Raising a lower bound one operator at a time: 4 electrons in 3 orbitals of nitroxyl with its N–H bond stretched to 2.70 Å

Nitroxyl (HNO, SMILES N=O), with its N–H bond stretched from 1.06 to 2.70 Å. Bond lengths in Å: N–O 1.20. We keep 4 electrons in 3 localized RHF/def2-SVP orbitals, and freeze the other 12. Filled in the mean field: 1 = p(O), 2 = σ(N–H). Empty: 3 = σ*(O–N–H).

Let a_p and b_p remove an up and a down electron from orbital p, and E_pq = a_p†a_q + b_p†b_q. Then H = Σ h_pq E_pq + ½ Σ (pq|rs) (E_pq E_rs − δ_qr E_ps) is defined by these rounded integrals, with h_pq = h_qp and (pq|rs) = (qp|rs) = (rs|pq). Any others are set to zero. That can drop small repulsion integrals. With that and the rounding, this H is only a model of the active space. Energies are in millihartree.
h11 = −1858, h22 = −1314, h33 = −1317, h12 = 215, h13 = 116, h23 = 211
(11|11) = 665, (11|22) = 286, (11|33) = 378, (22|22) = 403, (22|33) = 404, (33|33) = 436
(12|12) = 36, (13|13) = 100, (23|23) = 185
(11|12) = −42, (11|13) = −157, (11|23) = −95, (22|12) = −13, (22|13) = 59, (22|23) = −18, (33|12) = −22, (33|13) = 23, (33|23) = −42
(12|13) = 4, (12|23) = 78, (13|23) = 20

E₀ is the lowest energy of this finite-basis H for N↑ = 2 up and N↓ = 2 down electrons. Write u_p = a_p†a_p and d_p = b_p†b_p for the occupations. ⟨H⟩ is linear in the moments, the expectation values of normal-ordered products, which make up the reduced density matrices (RDMs). As H is real, we can take the state to be real, so that a product and its adjoint have the same moment. We also average every state over exchanging up and down, so that ⟨d1⟩ = ⟨u1⟩ and so on. Minimizing ⟨H⟩ over all values of the moments that meet a chosen set of necessary conditions is a semidefinite program, and gives a lower bound (the variational 2-RDM method, or bootstrap).

The N-representability conditions that we impose are:
- Sum rules: ⟨(N↑ − 2)X⟩ = ⟨(N↓ − 2)X⟩ = 0, where X is 1, a_p†a_q or b_p†b_q.
- Box bounds: a product of occupations has a moment between 0 and 1, and any other moment is within ±0.5.
- ⟨A†A⟩ ≥ 0 for each single operator A that is a product of one or two creators or annihilators.
- The square O†O has ⟨O†O⟩ ≥ 0 for every real combination O of the operators in a chosen basis, so that their moment matrix ⟨A†B⟩ is positive semidefinite. It has a block for each way of changing N↑ and N↓, up to exchanging them: a†a (with b†b and 1), a†b, aa, ba, a†a†, a†b†, a and a†. Complete blocks give the P (pair), Q (hole pair) and G (particle–hole) conditions. With only two holes, Q alone would already be exact.

This H is small enough to diagonalize, so we do that first. To make a trial state, we take the main kets of the exact lowest state, and optimize and round their amplitudes. This trial state, which we don't normalize, gives an upper bound. In its kets, pq creates the singlet pair a_p†b_q† + a_q†b_p†, and pp creates a_p†b_p†.
ψ = 20|11 22⟩ − 12|11 33⟩ + 4|12 33⟩ − 2|11 23⟩ − 2|22 33⟩ − |13 22⟩
Its energy is U ≈ −4331.569, and its correlation energy, counted from its first ket, is 128. The orbitals hold 1.93, 1.44 and 0.63 electrons. By the gap we mean U minus the lower bound, and by a gain or loss a rise or fall of the lower bound. We also solve with complete blocks beforehand, and use that bound and E₀ to judge our progress and decide when to stop.

We start with the operators that act only within orbitals {2, 3}:
Block a†a: 1, u2, a2†a3, a3†a2, u3, d2, b2†b3, b3†b2, d3
Block a†b: a2†b2, a2†b3, a3†b2, a3†b3
Block aa: a3a2
Block ba: b2a2, b3a2, b2a3, b3a3
Block a†a†: a2†a3†
Block a†b†: a2†b2†, a2†b3†, a3†b2†, a3†b3†
Block a: a2, a3
Block a†: a2†, a3†
The bound is then −5831.

At each step we look for single operators or small groups that would rule out the current minimizer, and shortlist them, mainly by cheap estimates that use ψ. We try each candidate by solving again, and keep the one that raises the bound most per operator. Those that we show or work through are picked afterwards: the winner, and a sample that favours large gains and violations. Choices are made before rounding, and ties or very near ties are broken arbitrarily. Gains, losses and computed bounds follow from the rounded gaps, so a very small gain or loss shows as zero. Moments, matrix entries, weights and other diagnostics are each rounded from unrounded values, so they can disagree in the last digits, or show as zero when small. Numbers are computed in floating point unless they are called proved. Proved bounds are rounded outwards, and the windows between them come from the printed numbers, as do percentages. By the minimizer we mean the optimal moments, taken near their analytic centre if they aren't unique.

The dual solution is a certificate: it writes ⟨H⟩ as the bound plus nonnegative terms, such as weighted squares. A term's slack is its value in ψ, so the slacks add up to the gap and show where the bound, or ψ, falls short. In a tight certificate, an operator's square can therefore have a large weight only if the operator nearly annihilates ψ. A certificate's split into squares isn't unique, so squares that we quote in different places can come from different splits.

Step 1. The gap is 1499. We try 31 candidates, and show 7.
Terms with most slack, taking at most one from each block: 434(0.5 − ⟨d1a1†a3⟩) has 226; 430(0.5 + ⟨d2a1†a3⟩) has 202.
(a) The minimizer has ⟨a1†b1†b3a2⟩ = −0.5 (−0.01 in ψ; coefficient 16 in ⟨H⟩, counting every term with this moment), ⟨u1⟩ = 1, ⟨u2⟩ = 0.79, ⟨u3⟩ = 0.21, ⟨u1d1⟩ = 1 and ⟨u2d3⟩ = 0.00. For O = a1†b1† + a2†b3†,
⟨O†O⟩ = [1 − 2⟨u1⟩ + ⟨u1d1⟩] + [1 − ⟨u2⟩ − ⟨u3⟩ + ⟨u2d3⟩] + 2⟨a1†b1†b3a2⟩ = 0.00 + 0.00 − 1.00 = −1.00, against 0 in ψ.
Adding a1†b1† would constrain ⟨a1†b1†b3a3⟩, ⟨a1†b1†b2a2⟩ and ⟨a1†b1†b3a2⟩, whose box-bound terms have slack 86 + 39 + 8 = 133. It gains 140.
(b) The minimizer has ⟨a1†b2†b3a2⟩ = −0.5 (−0.01 in ψ; coefficient 312 in ⟨H⟩) and ⟨u1d2⟩ = 0.79. For O = a2†b1† + a3†b2†,
⟨O†O⟩ = [1 − ⟨u1⟩ − ⟨u2⟩ + ⟨u1d2⟩] + [1 − ⟨u2⟩ − ⟨u3⟩ + ⟨u2d3⟩] + 2⟨a1†b2†b3a2⟩ = 0.00 + 0.00 − 1.00 = −1.00, against 0.01 in ψ.
Adding a2†b1† would constrain ⟨d2a1†a3⟩, ⟨a1†b2†b3a2⟩, ⟨a1†a2⟩, ⟨d2a1†a2⟩ and ⟨a1†b2†b3a3⟩, whose box-bound terms have slack 202 + 152 + 72 + 56 + 29 = 511. It gains 399.
Gains from other candidates: a1†a3 → 811; b1†b2 → 596; a1†b2 → 395; b1a2 → 299; a1†b3† and a3†b1† → 405.
We keep a1†a3, which moves an electron from σ*(O–N–H) to p(O). The operator a1†a3 − 0.4 a2†a3 puts an electron into the combination of orbitals φ1 − 0.4φ2 (where φ_p is orbital p), which already holds 1.00 up electrons. So its square averages to only 0.0014 in ψ, against 0.036 for a1†a3 alone. The new certificate has a1†a3 in the square of a1†a3 + 0.77 d2 − 0.46 a2†a3 + 0.07 b2†b3 − 0.96 + …, with weight 563, and its cross terms with a1†a3 supply all of the coefficient 80 of ⟨a1†b3†b2a3⟩ in ⟨H⟩.

Step 2. The gap is 688. We try 28 candidates, and show 14.
Slack in each block or other part of the certificate, leaving out any that rounds to zero: box bounds 645, single operators 2, a†a 28, a†b 8, ba 2, a†b† 3.
(a) The minimizer has ⟨a1†b2†b3a2⟩ = −0.5 (−0.01 in ψ; coefficient 312 in ⟨H⟩), ⟨u2⟩ = 0.72, ⟨u3⟩ = 0.50, ⟨u1d3⟩ = 0.41 and ⟨u2d2⟩ = 0.63. For O = a1†b3 − a2†b2,
⟨O†O⟩ = [⟨u3⟩ − ⟨u1d3⟩] + [⟨u2⟩ − ⟨u2d2⟩] + 2⟨a1†b2†b3a2⟩ = 0.09 + 0.09 − 1.00 = −0.82, against 0.041 in ψ.
Adding a1†b3 would constrain ⟨a1†b2†b3a2⟩, whose box-bound term has slack 152. It gains 138.
(b) The minimizer has ⟨a1†b2†b1a3⟩ = −0.5 (−0.01 in ψ; coefficient 16 in ⟨H⟩), ⟨d2a1†a2⟩ = −0.5 (−0.02 in ψ; coefficient −52 in ⟨H⟩), ⟨u1u2⟩ = 0.50, ⟨u1u3⟩ = 0.28 and ⟨u2a1†a3⟩ = −0.13. For O = b1†b2 + 0.8 a1†a3 + 0.5 u2,
⟨O†O⟩ = [⟨u2⟩ − ⟨u1u2⟩] + 0.64[⟨u3⟩ − ⟨u1u3⟩] + 0.25⟨u2⟩ + 1.6⟨a1†b2†b1a3⟩ + ⟨d2a1†a2⟩ + 0.8⟨u2a1†a3⟩ = 0.22 + 0.14 + 0.18 − 0.80 − 0.50 − 0.10 = −0.86, against 0.20 in ψ.
Adding b1†b2 would constrain ⟨a1†b2†b3a2⟩, ⟨a1†b3†b2a2⟩, ⟨d2a1†a2⟩ and ⟨a1†b2†b1a3⟩, whose box-bound terms have slack 152 + 150 + 17 + 8 = 327. It gains 318.
(c) The minimizer has ⟨a1†b1†b3a2⟩ = −0.5 (−0.01 in ψ; coefficient 16 in ⟨H⟩) and ⟨u1⟩ = 0.78. For O = b2†b1 + 0.9 a1†a3 + 0.5 u2,
⟨O†O⟩ = [⟨u1⟩ − ⟨u1u2⟩] + 0.81[⟨u3⟩ − ⟨u1u3⟩] + 0.25⟨u2⟩ + 1.8⟨a1†b1†b3a2⟩ + ⟨d2a1†a2⟩ + 0.9⟨u2a1†a3⟩ = 0.28 + 0.18 + 0.18 − 0.90 − 0.50 − 0.12 = −0.88, against 0.44 in ψ.
Adding b2†b1 would constrain ⟨a1†b2†b3a2⟩, ⟨a1†b3†b2a2⟩, ⟨d2a1†a2⟩ and ⟨a1†b1†b3a2⟩, whose box-bound terms have slack 152 + 150 + 17 + 8 = 327. It gains 330.
Gains from other candidates: a1†a2 → 313; a2†a1 and b2†b1 → 390; a3†a1 → 14; b3†b1 → 96; a1†b1, a1†b2 and a1†b3 → 485; a1†b2 → 150; b2a1 → 118; b1a2 → 118; b1a3 → 101; a1†b1† → 135; a2†b1† → 171.
We keep b2†b1, which moves an electron from p(O) to σ(N–H).

Step 3. The gap is 358. We try 24 candidates, and show 10.
Slack by part: box bounds 272, single operators 2, a†a 80, a†b† 4.
(a) The minimizer has ⟨a1†b1†b2a2⟩ = −0.5 (0.04 in ψ; coefficient 72 in ⟨H⟩), ⟨u2d2⟩ = 0.08 (0.69 in ψ), ⟨u1⟩ = 0.94, ⟨u2⟩ = 0.54 and ⟨u1d1⟩ = 0.89. For O = a1†b1† + a2†b2†,
⟨O†O⟩ = [1 − 2⟨u1⟩ + ⟨u1d1⟩] + [1 − 2⟨u2⟩ + ⟨u2d2⟩] + 2⟨a1†b1†b2a2⟩ = 0.01 + 0.00 − 1.00 = −0.99, against 0.33 in ψ.
Adding a1†b1† would constrain ⟨a1†b1†b3a3⟩ and ⟨a1†b1†b2a2⟩, whose box-bound terms have slack 86 + 39 = 125. It gains 133.
(b) The minimizer has ⟨a1†b2†b1a2⟩ = −0.5 (0.03 in ψ; coefficient 72 in ⟨H⟩), ⟨a1†b3†b2a2⟩ = −0.23 (−0.02 in ψ; coefficient 312 in ⟨H⟩), ⟨a2†b3†b2a3⟩ = −0.35 (0.01 in ψ; coefficient 370 in ⟨H⟩), ⟨u1u2⟩ = 0.48 and ⟨u2u3⟩ = 0.06. For O = a2†a1 + b2†b1 + 0.7 a3†a2 + 0.7 b3†b2,
⟨O†O⟩ = 2[⟨u1⟩ − ⟨u1u2⟩] + 0.98[⟨u2⟩ − ⟨u2u3⟩] + 2⟨a1†b2†b1a2⟩ + 2.8⟨a1†b3†b2a2⟩ + 0.98⟨a2†b3†b2a3⟩ = 0.92 + 0.47 − 1.00 − 0.64 − 0.34 = −0.59, against 1.2 in ψ.
Adding a2†a1 would constrain ⟨a1†b2†b1a2⟩, whose box-bound term has slack 38. It gains 60.
(c) The minimizer has ⟨a1†b2†b1a3⟩ = −0.5 (−0.01 in ψ; coefficient 16 in ⟨H⟩), ⟨u2d3⟩ = 0.46 (0.04 in ψ) and ⟨u3⟩ = 0.52. For O = a1†b1 − a2†b3,
⟨O†O⟩ = [⟨u1⟩ − ⟨u1d1⟩] + [⟨u3⟩ − ⟨u2d3⟩] + 2⟨a1†b2†b1a3⟩ = 0.05 + 0.06 − 1.00 = −0.89, against 0.29 in ψ.
Adding a1†b1 would constrain ⟨a1†b3†b1a3⟩, ⟨a1†b2†b1a2⟩ and ⟨a1†b2†b1a3⟩, whose box-bound terms have slack 100 + 38 + 8 = 146. It gains 83.
Gains from other candidates: b1†b3 → 103; a1†b2 → 14; a2†b1 → 1; b1a1 → 40; b3a1, b1a2 and b1a3 → 34; a1†b3† → 14; a3†b1† → 14.
We keep a1†b1†, which puts a pair into p(O). To see why a1†b1† and a3†b3† go together, note that a1†b1†|22 33⟩ = a3†b3†|11 22⟩. These kets have amplitudes −2 and 20 in ψ, so they cancel in a1†b1† + 0.1 a3†b3†. Its square averages to 0 in ψ, against 0.0068 for a1†b1† alone. The new certificate has a1†b1† in the square of a1†b1† + 0.25 a3†b3† + 0.09 a2†b2† − 0.04 a2†b3† + …, with weight 401, and its cross terms with a1†b1† supply all of the coefficient 200 of ⟨a1†b1†b3a3⟩ in ⟨H⟩.

Step 4. The gap is 224.9. We try 25 candidates.
The off-diagonal moments that lower the minimizer's energy most, relative to ψ, are ⟨a2†b3†b2a3⟩ = −0.38 (0.01 in ψ; coefficient 370 in ⟨H⟩), ⟨a1†b3†b1a3⟩ = −0.5 (0.00 in ψ; coefficient 200 in ⟨H⟩) and ⟨a1†b3†b2a2⟩ = −0.26 (−0.02 in ψ; coefficient 312 in ⟨H⟩).
As a check, we then solve for each operator not yet in block a†a, with these gains: u1 → 0.0; a1†a2 → 32.5; a2†a1 → 57.3; a3†a1 → 9.8; d1 → 0.0; b1†b2 → 50.1; b1†b3 → 98.3; b3†b1 → 3.5.
And for each not yet in block a†b: a1†b1 → 93.5; a1†b2 → 14.5; a1†b3 → 8.4; a2†b1 → 1.0; a3†b1 → 0.3.
And for each not yet in block ba: b1a1 → 0.0; b2a1 → 0.2; b3a1 → 0.7; b1a2 → 0.2; b1a3 → 0.7.
And for each not yet in block a†b†: a1†b2† → 20.9; a1†b3† → 28.4; a2†b1† → 20.9; a3†b1† → 28.4.
The best of these is also the best of our candidates. We keep b1†b3, which moves an electron from σ*(O–N–H) to p(O). Note that b1†b3|12 33⟩ = −a3†a2|11 22⟩. These kets have amplitudes 4 and 20 in ψ, so they cancel in b1†b3 + 0.2 a3†a2. Its square averages to 0.0088 in ψ, against 0.036 for b1†b3 alone. The new certificate has b1†b3 in the square of b1†b3 + 0.78 u2 + 0.36 a1†a3 + 0.19 a3†a2 − 1.35 + …, with weight 276, and its cross terms with b1†b3 supply all of the coefficient 200 of ⟨a1†b3†b1a3⟩ in ⟨H⟩.

Step 5. The gap is 126.6. We try 23 candidates, and show 13.
(a) The minimizer has ⟨u2d3⟩ = 0.416 (0.04 in ψ), ⟨a1†b3†b2a2⟩ = −0.283 (−0.02 in ψ; coefficient 312 in ⟨H⟩), ⟨a2†b2†b3a3⟩ = 0.009 (−0.41 in ψ; coefficient 370 in ⟨H⟩), ⟨u1⟩ = 0.93, ⟨u2⟩ = 0.593, ⟨u3⟩ = 0.47, ⟨u1d2⟩ = 0.57, ⟨a1†a3⟩ = 0.052 and ⟨d2a1†a3⟩ = −0.003. For O = a3†b2 − 0.8 a2†b1 + 0.5 a2†b3,
⟨O†O⟩ = [⟨u2⟩ − ⟨u2d3⟩] + 0.64[⟨u1⟩ − ⟨u1d2⟩] + 0.25[⟨u3⟩ − ⟨u2d3⟩] + 1.6⟨a1†b3†b2a2⟩ − ⟨a2†b2†b3a3⟩ − 0.8[⟨a1†a3⟩ − ⟨d2a1†a3⟩] = 0.177 + 0.230 + 0.014 − 0.453 − 0.009 − 0.044 = −0.085, against 1.3 in ψ.
Adding a2†b1 gains 2.5.
(b) The minimizer has ⟨a1†b2†b1a2⟩ = −0.5 (0.03 in ψ; coefficient 72 in ⟨H⟩), ⟨u1u2⟩ = 0.53, ⟨u2u3⟩ = 0.07 and ⟨a2†b3†b2a3⟩ = −0.35. For O = a2†a1 + b2†b1 + 0.6 a3†a2 + 0.6 b3†b2,
⟨O†O⟩ = 2[⟨u1⟩ − ⟨u1u2⟩] + 0.72[⟨u2⟩ − ⟨u2u3⟩] + 2⟨a1†b2†b1a2⟩ + 2.4⟨a1†b3†b2a2⟩ + 0.72⟨a2†b3†b2a3⟩ = 0.80 + 0.38 − 1.00 − 0.68 − 0.25 = −0.75, against 1.1 in ψ.
Adding a2†a1 gains 52.9.
Gains from other candidates: a1†a2 and b1†b2 → 81.2; a3†a1 → 9.5; b1†b2 → 50.1; a1†b1 → 36.2; a1†b2 → 14.4; b3a1 → 1.2; a1†b2† and a2†b1† → 60.9; a1†b2†, a2†b1† and a3†b1† → 126.5; a1†b2† and a3†b1† → 88.5; a1†b3† → 30.0; a1†b3† and a2†b1† → 88.5.
We keep a2†a1, which moves an electron from p(O) to σ(N–H).

In tables, O combines the new operators, and perhaps some already in the basis, so that its square has a negative average at the minimizer.

Step 6. The gap is 73.7. We try 22 candidates, and show 9.
Slack by part: box bounds 8, a†a 61, a†b† 5.
Terms with most slack: the square of a2†a3 + b2†b3 + 0.86 a3†a2 + 0.86 b3†b2 + … with weight 105 has 38; 16(0.5 + ⟨a1†b2†b1a3⟩) has 8.
add | O | ⟨O†O⟩ | in ψ | gain
a1†a2 | a1†a2 + b1†b3 | −0.86 | 0.058 | 41.8
b1†b2 | a1†a3 + b1†b2 | −0.86 | 0.058 | 41.8
a1†b1 | a1†b1 − a2†b3 | −0.88 | 0.29 | 14.6
b3a1, b1a2 | b3a1 + 0.8 b2a2 + 0.7 b1a2 | −0.40 | 1.0 | 8.6
b3a1, b1a2, b1a3 | b3a1 + b2a2 + 0.7 b1a2 + 0.5 b1a3 | −0.69 | 1.3 | 12.5
a1†b2†, a3†b1† | a1†b2† + a3†b1† | −0.95 | 0.015 | 69.8
a1†b3†, a2†b1† | a1†b3† + a2†b1† | −0.95 | 0.015 | 69.8
a2†b1† | a2†b1† + 0.9 a3†b2† + 0.8 a2†b3† | −0.27 | 0.001 | 15.1
a3†b1† | a2†b2† + a3†b1† | −0.57 | 0.21 | 29.3
We keep a1†a2, which moves an electron from σ(N–H) to p(O). Note that a1†a2|12 33⟩ = u3|11 33⟩. These kets have amplitudes 4 and −12 in ψ, so they cancel in a1†a2 + 0.33 u3. Its square averages to 0.0049 in ψ, against 0.036 for a1†a2 alone. The new certificate has a1†a2 in the square of a2†a3 + 0.64 b3†b2 + 0.62 a1†a2 + 0.58 b2†b3 + 0.45 u3 + …, with weight 172, and its cross terms with a1†a2 supply 126 of the coefficient 312 of ⟨a1†b3†b2a2⟩ in ⟨H⟩.

Step 7. The gap is 31.9. We try 19 candidates, and show 10.
Slack by part: a†a 26.0, a†b† 5.9.
(a) The minimizer has ⟨a1†b2†b3a2⟩ = −0.111 (−0.01 in ψ; coefficient 312 in ⟨H⟩), ⟨u3⟩ = 0.41 (0.31 in ψ), ⟨u1⟩ = 0.87, ⟨u2⟩ = 0.723, ⟨u1d2⟩ = 0.65 and ⟨u2d3⟩ = 0.14. For O = a2†b3† + 0.8 a1†b2†,
⟨O†O⟩ = [1 − ⟨u2⟩ − ⟨u3⟩ + ⟨u2d3⟩] + 0.64[1 − ⟨u1⟩ − ⟨u2⟩ + ⟨u1d2⟩] + 1.6⟨a1†b2†b3a2⟩ = 0.007 + 0.036 − 0.178 = −0.135, against 0.002 in ψ.
Adding a1†b2† gains 10.0.
(b) The minimizer has ⟨u1d1⟩ = 0.78 (0.94 in ψ), ⟨d1a1†a3⟩ = 0.042 (−0.02 in ψ; coefficient −628 in ⟨H⟩), ⟨u1⟩ = 0.868, ⟨u1d3⟩ = 0.30 and ⟨a1†a3⟩ = −0.048. For O = a1†b3† − 0.9 a1†b1†,
⟨O†O⟩ = [1 − ⟨u1⟩ − ⟨u3⟩ + ⟨u1d3⟩] + 0.81[1 − 2⟨u1⟩ + ⟨u1d1⟩] − 1.8[⟨d1a1†a3⟩ − ⟨a1†a3⟩] = 0.022 + 0.036 − 0.162 = −0.104, against 0.013 in ψ.
Adding a1†b3† gains 16.8.
(c) For O = a3†b1† − 0.9 a1†b1†,
⟨O†O⟩ = [1 − ⟨u1⟩ − ⟨u3⟩ + ⟨u1d3⟩] + 0.81[1 − 2⟨u1⟩ + ⟨u1d1⟩] − 1.8[⟨d1a1†a3⟩ − ⟨a1†a3⟩] = 0.022 + 0.036 − 0.162 = −0.104, against 0.013 in ψ.
Adding a3†b1† gains 16.8.
Gains from other candidates: a3†a1 → 15.7; a3†a1, d1 and b3†b1 → 19.8; a3†a1 and b3†b1 → 19.8; b3†b1 → 15.6; a1†b1, a1†b2 and a1†b3 → 14.8; a1†b1 and a1†b3 → 4.5; a2†b1† → 10.0.
We keep a1†b3†, which puts a pair into p(O) and σ*(O–N–H). Since a1†b3† puts an electron into the nearly full p(O), it nearly annihilates ψ, and its square averages to only 0.0017 there. The new certificate has a1†b3† in the square of a1†b1† − 0.61 a1†b3† + 0.24 a3†b3† − 0.21 a3†b2† + …, with weight 407, and its cross terms with a1†b3† supply −496 of the coefficient −628 of ⟨d1a1†a3⟩ in ⟨H⟩.

Step 8. The gap is 15.06. We try 16 candidates.
Terms with most slack: the square of a1†a2 + 0.87 a2†a3 + 0.75 b2†b3 − 0.87 + … with weight 100 has 12.1.
As a check, we then solve for each operator not yet in block a†a, with these gains: u1 → 0.00; a3†a1 → 4.78; d1 → 0.00; b1†b2 → 7.01; b3†b1 → 4.62.
And for each not yet in block a†b: a1†b1 → 1.30; a1†b2 → 0.02; a1†b3 → 4.33; a2†b1 → 1.06; a3†b1 → 1.12.
And for each not yet in block a†b†: a1†b2† → 11.99; a2†b1† → 11.62; a3†b1† → 2.72.
The best of these is also the best of our candidates. We keep a1†b2†, which puts a pair into p(O) and σ(N–H). Note that a1†b2†|12 33⟩ = −a3†b3†|11 22⟩. These kets have amplitudes 4 and 20 in ψ, so they cancel in a1†b2† + 0.2 a3†b3†. Its square averages to 0 in ψ, against 0.027 for a1†b2† alone. The new certificate has a1†b2† in the square of a1†b2† + 0.42 a2†b3† − 0.28 a1†b3† + 0.23 a3†b2† + 0.14 a3†b3† + …, with weight 413, and its cross terms with a1†b2† supply 191 of the coefficient 236 of ⟨d2a1†a3⟩ in ⟨H⟩.

Step 9. The gap is 3.07. We try 6 candidates.
(a) The minimizer has ⟨a1†b3†b1a3⟩ = −0.005 (0.002 in ψ; coefficient 200 in ⟨H⟩) and ⟨u1⟩ = 0.970 (0.964 in ψ). For A = a1†b3†, B = a3†b1† and C = a2†b2†,
⟨A†A⟩ = 1 − ⟨u1⟩ − ⟨u3⟩ + ⟨u1d3⟩ = 0.007
⟨A†B⟩ = ⟨a1†b3†b1a3⟩ = −0.0050, ⟨B†B⟩ = 1 − ⟨u1⟩ − ⟨u3⟩ + ⟨u1d3⟩ = 0.007
⟨A†C⟩ = ⟨a1†b3†b2a2⟩ = −0.032, ⟨B†C⟩ = ⟨a1†b3†b2a2⟩ = −0.032, ⟨C†C⟩ = 1 − 2⟨u2⟩ + ⟨u2d2⟩ = 0.27
So O = A + B + 0.2C has ⟨O†O⟩ = −0.011, against 0.0003 in ψ.
Adding a3†b1† gains 1.60.
(b) The minimizer has ⟨a1†b2†b1a2⟩ = −0.09 (0.03 in ψ; coefficient 72 in ⟨H⟩), ⟨u1⟩ = 0.97, ⟨u2⟩ = 0.72, ⟨u1d1⟩ = 0.95 and ⟨u2d2⟩ = 0.70. For O = a1†b1 − a2†b2,
⟨O†O⟩ = [⟨u1⟩ − ⟨u1d1⟩] + [⟨u2⟩ − ⟨u2d2⟩] + 2⟨a1†b2†b1a2⟩ = 0.020 + 0.020 − 0.180 = −0.140, against 0.12 in ψ.
Adding a1†b1 gains 0.94.
Gains from other candidates: a3†a1 → 1.12; b1†b2 → 3.01; b3†b1 → 1.19; a2†b1† → 3.01.
We keep b1†b2, which moves an electron from σ(N–H) to p(O). Since b1†b2 puts an electron into the nearly full p(O), it nearly annihilates ψ, and its square averages to only 0.036 there. The new certificate has b1†b2 in the square of b1†b2 − 0.59 d2 + 0.54 a1†a2 + 0.99 + …, with weight 69, and its cross terms with b1†b2 supply 137 of the coefficient 860 of ⟨a1†a2⟩ in ⟨H⟩.

With 9 operators added, the bound is −4331.624 and the gap is 0.055. We stop here, because little is left to gain in this way.

Completing every block, which gives all of P, Q and G, would leave a gap of 0.055. Adding the T1 and T2 conditions as well, ⟨O†O + OO†⟩ ≥ 0 for every cubic O, would leave 0.055.

To see which of the first 8 choices still matter, we take each out of the final basis in turn:
operators | gain when added | loss if removed now
a1†a3 | 811 | 100.4
b2†b1 | 330 | 0.000
a1†b1† | 133 | 112.8
b1†b3 | 98.3 | 100.4
a2†a1 | 52.9 | 0.000
a1†a2 | 41.8 | 3.01
a1†b3† | 16.8 | 19.99
a1†b2† | 11.99 | 7.99

For a proof in whole numbers, we take the conditions that we chose, and leave out operators or split blocks wherever that loses little. We then search for whole numbers near their sum-of-squares certificate for 10⟨H⟩, by lattice reduction and simulated annealing. Each Gram matrix Z below is given by its lower triangle. It is positive semidefinite, since in Gaussian elimination no pivot is negative, and a zero pivot has only zeros beside it, and so Σ Z_AB ⟨A†B⟩ ≥ 0.

b1†b3: 1285
a1†a3: 1000 1235
b1†b2: 54 106 767
1: 92 169 682 704
d2: −92 −169 −682 −704 704
b2†b3: −671 −499 −9 −26 26 353
a2†a3: −519 −639 −49 −79 79 259 334
d3: −42 −91 −313 −369 369 10 41 214
a1†a2: −26 2 360 341 −341 25 0 −162 199
b2†b1: −27 −46 −164 −179 179 8 22 97 −87 47
a3†a2: −157 −108 −13 −15 15 83 56 6 0 4 20
b3†b2: −120 −146 −12 −18 18 60 77 9 0 5 13 18
Pivots: 1285, 457, 756, 92, 0, 1.0, 3.1, 1.4, 1.3, 0.14, 0.02, 0.06

a1†b1†: 7847
a1†b2†: −1146 5920
a1†b3†: −3659 −1002 5636
a2†b2†: 447 −225 1580 3033
a3†b2†: −521 830 1418 492 2023
a2†b3†: 647 1551 −584 −48 1578 1939
a3†b3†: 1000 703 32 1690 −13 24 1239
Pivots: 7847, 5753, 3520, 2137, 1342, 71, 0.06

Sum rules: (N↑ − 2)(−7488 + 4863 u1 − 3868 a1†a2 − 584 a1†a3 + 1150 u2 − 3848 a2†a3 + 3217 u3 − 1197 d1 + 612 b1†b2 + 1038 b1†b3 + 997 d2 − 1796 b2†b3 + 3121 d3)
Subtract the averages of all these from 10⟨H⟩. For example, these coefficients of 10⟨H⟩ split as follows:
⟨a1†a2⟩: 8600 = 2046 (a†a) + 3910 (a†b†) + 2644 (sum rules)
⟨a2†a3⟩: 8440 = −94 (a†a) + 1094 (a†b†) + 7440 (sum rules)
⟨d1a1†a2⟩: −1680 = −2292 (a†b†) + 612 (sum rules)
⟨d1a1†a3⟩: −6280 = −7318 (a†b†) + 1038 (sum rules)
⟨d1a2†a3⟩: −3800 = −2004 (a†b†) − 1796 (sum rules)
⟨u3a1†a2⟩: −1680 = 2188 (a†a) − 3868 (sum rules)
⟨a1†b1†b3a3⟩: 2000 = 2000 (a†b†)
⟨a1†b2†b3a3⟩: 800 = −606 (a†a) + 1406 (a†b†)
⟨a2†b2†b3a3⟩: 3700 = 320 (a†a) + 3380 (a†b†)
Every moment cancels, and the remainder is −43317.
So E₀ ≥ −43317/10. The computed bound was −4331.624, so this shorter proof gives up 0.076.

With the trial state, we have proved −4331.700 ≤ E₀ ≤ −4331.569, a window of 0.131, or 0.10% of ψ's correlation energy. Our earlier diagonalization gave E₀ ≈ −4331.625, so the lower bound is off by 0.075 and the upper by 0.056.